Diffusion coefficient of an exclusion process with longer or concerted jumps

Each site of an infinite chain is empty (0) or holds a particle (1). Strings of adjacent sites change at these rates:
0100 ⇌ 0010: 1 both ways
0101 ⇌ 0011: 1 both ways
1100 ⇌ 1010: 1 both ways
1101 ⇌ 1011: 4 both ways
1110 ⇌ 0111: 2 both ways
In equilibrium the sites are independent, and 0, 1 have probabilities 2/3, 1/3. Particles are conserved, so there is no gap: if nothing else is conserved, hydrodynamics predicts that a wave of small wave number k relaxes at the rate Dk². Bound the Green–Kubo coefficient D.

Bounds are rounded outwards (lower ones down, upper ones up). Percentages come from the printed bounds, and the one after “at least” is rounded down.

The density is 1/3, and the particle number's variance per site is χ = 2/9. By the Varadhan–Spohn formula, Dχ is the infimum of ΣPc(d + δG)². The sum is over the forward moves, of probability P, rate c and particle displacement d, and δG is the change in any weighted count G of local patterns. G = 0 gives Dχ ≤ (8/81) + (4/81) + (4/81) + (2/81)(4) + (2/81)(2)(9) = 20/27, so D ≤ 10/3.

Upper bounds. Let N count a pattern, with * for any site. Scaling one count optimally removes b²/A, where b = ΣPc·d·δG and A = ΣPc·δG². For G = N(1*11) − N(11*1), the flux Pc splits by (d, δG) as (1, −1): 320/6561, (1, 0): 112/729, (1, 1): 160/2187, (1, 2): 136/6561, (3, −2): 64/59049, (3, −1): 608/59049, (3, 0): 524/19683, (3, 1): 608/59049, (3, 2): 64/59049. The distinct gains from a pattern of up to 4 sites that contains no 0, alone or less its mirror image:
G | b | A | D ≤
N(1*11) | 8/243 | 856/6561 | 3.296
N(1*11) − N(11*1) | 16/243 | 512/2187 | 3.250

Lower bounds. Take other reversible rates a, of either sign, on the same moves, such that forward minus backward rates in a window equal h(window less its last site) − h(window less its first). Then ΣPa·δG = 0 for every G, and Cauchy–Schwarz gives Dχ ≥ (ΣPad)²/Σ(Pa²/c).
With each rule padded to 4 sites, take a = 2 for 0100→0010, 3 for 0101→0011, 3 for 1100→1010, 4 for 1101→1011, 14 for 1110→0111. Then h = 2[*1*] + [*11] − [1*1] + [11*] + 14[111], where brackets test a pattern. So Dχ ≥ (44/27)²/(308/81), and D ≥ 22/7.
With each rule padded to 6 sites, take a = 4 for 001000→000100, 3 for 001001→000101, 3 for 101000→100100, 2 for 101001→100101, 4 for 001010→000110, 5 for 001011→000111, 3 for 101010→100110, 4 for 101011→100111, 4 for 011000→010100, 3 for 011001→010101, 5 for 111000→110100, 4 for 111001→110101, 6 for 011010→010110, 9 for 011011→010111, 9 for 111010→110110, 12 for 111011→110111, 21 for 011100→001110, 19 for 011101→001111, 19 for 111100→101110, 17 for 111101→101111. Then h = 4[**1**] − [**1*1] + 2[**111] + [*1**1] − [*1*1*] − 2[*1*11] + 23[*111*] − 2[*1111] + [1**1*] − [1*1**] + 2[1*111] − 2[11*1*] − 2[11*11] + 2[111**] + 2[111*1] − 2[1111*]. So Dχ ≥ (578/243)²/(5819/729), and D ≥ 3.189.

Optimizing over all patterns, or all such rates, within a window:
sites | independent choices of a | D ≥ | D ≤ | seconds
2 | – | – | 3.334 | <0.01
3 | – | – | 3.334 | <0.01
4 | 3 | 3.142 | 3.250 | 0.01
5 | – | – | 3.2471 | 0.02
6 | 6 | 3.201 | 3.2433 | 0.2
7 | – | – | 3.2422 | 0.4
8 | 16 | 3.2325 | 3.2417 | 1
10 | 54 | 3.2370 | – | 1

So 3.2370 ≤ D ≤ 3.2417, a width of 0.14% of the upper bound. The uncorrelated estimate G = 0 is too high by at least 2.8%. With the same rates at other densities (a on 8 sites, G on 7):
density | bound from G = 0 | D ≥ | D ≤
1/19 | 1.059 | 1.053 | 1.054
1/7 | 1.429 | 1.400 | 1.403
3/5 | 8.560 | 8.424 | 8.453
9/11 | 15.06 | 14.99 | 15.02